A spin glass with local fields on the honeycomb lattice, repeating every 24 sites

The infinite honeycomb lattice consists of the integer points (x, y) with x − y not divisible by 3, with metric R² = x² + xy + y². Spins σ = ±1 have H = −Σ J σσ′ − Σ η σ, with bonds on the pairs at R² = 1. The couplings have periods (4,4) and (−3,6). A cell's sites are a (1,0), b (0,1), c (2,1), d (0,2), e (1,2), f (3,2), g (−1,3), h (1,3), i (2,3), j (4,3), k (−1,4), l (0,4), m (2,4), n (3,4), o (−2,5), p (0,5), q (1,5), r (3,5), s (−1,6), t (1,6), u (2,6), v (0,7), w (2,7), x (1,8). Two letters name a bond, which may cross into the next cell. Unless listed, J = 1 and η = 0.

Sample 1: J = −1 on eh, gw, wx; η = 1 on a, g, p, q; η = −2 on e; η = 2 on b, f.
Sample 2: J = −1 on bd, fi, gk, hl, jo, jx; η = −1 on k; η = 1 on u, x; η = −2 on j; η = 2 on a, h.
Sample 3: J = −1 on cs, hi, ko, tu, tv; η = −1 on i, p, r, u, w; η = 1 on t; η = −2 on e, m; η = 2 on c, h, o, s, v.
Sample 4: J = −1 on as, fv, im, jn, lp; η = −1 on s; η = 1 on n; η = −2 on o, r; η = 2 on a, b, j, w, x.

Bound each sample's ground-state energy per cell, E₀, over all configurations of the infinite lattice.

Per cell, E = −S + 2W, where S is the sum of the strengths |J| and |η|, and W is that sum over the broken (positive) terms. A loop with a negative product of J, or a path [a…b] with a negative product of J and its two end fields, must break one of these terms. If such loops and paths are weighted so that those through each term add to at most its strength, their total weight is at most W. Those tried here repeat no letter, paths have at most 6 terms, and loops must close in the infinite lattice.

Sample 1 has S = 46. Its shortest candidates have 4 terms ([bde], [edg]), and the best weights give W ≥ 1. Breaking de in every cell would pay for these, but gives [asce] no break. Allowing up to 5, 6 terms (6, 15 candidates) gives 2, 3.
The certificate puts weight 1 on [edg], [ecsp], fvtuwx. So E₀ ≥ −46 + 2·3 = −40.
Setting σ = −1 only on e, w breaks ce, de, uw, so W = 3 and E₀ = −40. The shortest loops and paths proved 33% of W.

Sample 2 has S = 45. Its shortest candidates have 4 terms ([aok], [jok]), and the best weights give W ≥ 1. Breaking k in every cell (a single letter is a field) would pay for these, but gives [hifx] no break. Allowing up to 5, 6 terms (5, 21 candidates) gives 3, 5.
The certificate puts weight 1 on [hifx], [jnru], gkojxw, [abdeh], [asplk]. So E₀ ≥ −45 + 2·5 = −35.
Setting σ = −1 only on j, k, l breaks bd, fi, jn, ko, lp, so W = 5 and E₀ = −35. The shortest loops and paths proved 20% of W. A ground state can break terms with spare strength only at zero density, and here these are ao, br, ce, cs, cv, dg, fv, hl, im, mn, mq, pq, qt, tu, tv, uw, j.

Sample 3 has S = 56. Its shortest candidates have 3 terms ([ce], [cs], [eh], [ps], [tv]), and the best weights give W ≥ 5. Breaking ce, cs, eh, ps, tv in every cell would pay for these, but gives [hlp] no break. Allowing up to 4, 5, 6 terms (14, 37, 83 candidates) gives 7, 19/2, 10.
The certificate puts weight 1 on [cs], [ce], [eh], [ps], [ifv], [mqt], [utv], [mnjo], [oabr], [hlkgw]. So E₀ ≥ −56 + 2·10 = −36.
Setting σ = +1 only on c, h, o, t, v breaks ao, ce, eh, fv, hl, jo, qt, tv, s, so W = 10 and E₀ = −36. The shortest loops and paths proved 50% of W. Strength is spare on as, bd, cv, de, dg, fx, hi, im, jx, ko, lp, nr, pq, ru, uw, wx.

Sample 4 has S = 52. Its shortest candidates have 3 terms ([ao], [br], [jn], [jo], [nr]), and the best weights give W ≥ 4. Breaking ao, br, jo, n in every cell would pay for these, but gives [ruw] no break. Allowing up to 4, 5, 6 terms (11, 19, 38 candidates) gives 5, 5, 6.
The certificate puts weight 1 on [ao], [br], [jn], [jo], [ruw], cehifv. So E₀ ≥ −52 + 2·6 = −40.
Setting σ = −1 only on c, m, n, p, q, r, s, t, u, v breaks br, ce, uw, n, o, so W = 6 and E₀ = −40. The shortest loops and paths proved 67% of W.

All this took 0.2 s, with the cell's loops and paths already listed.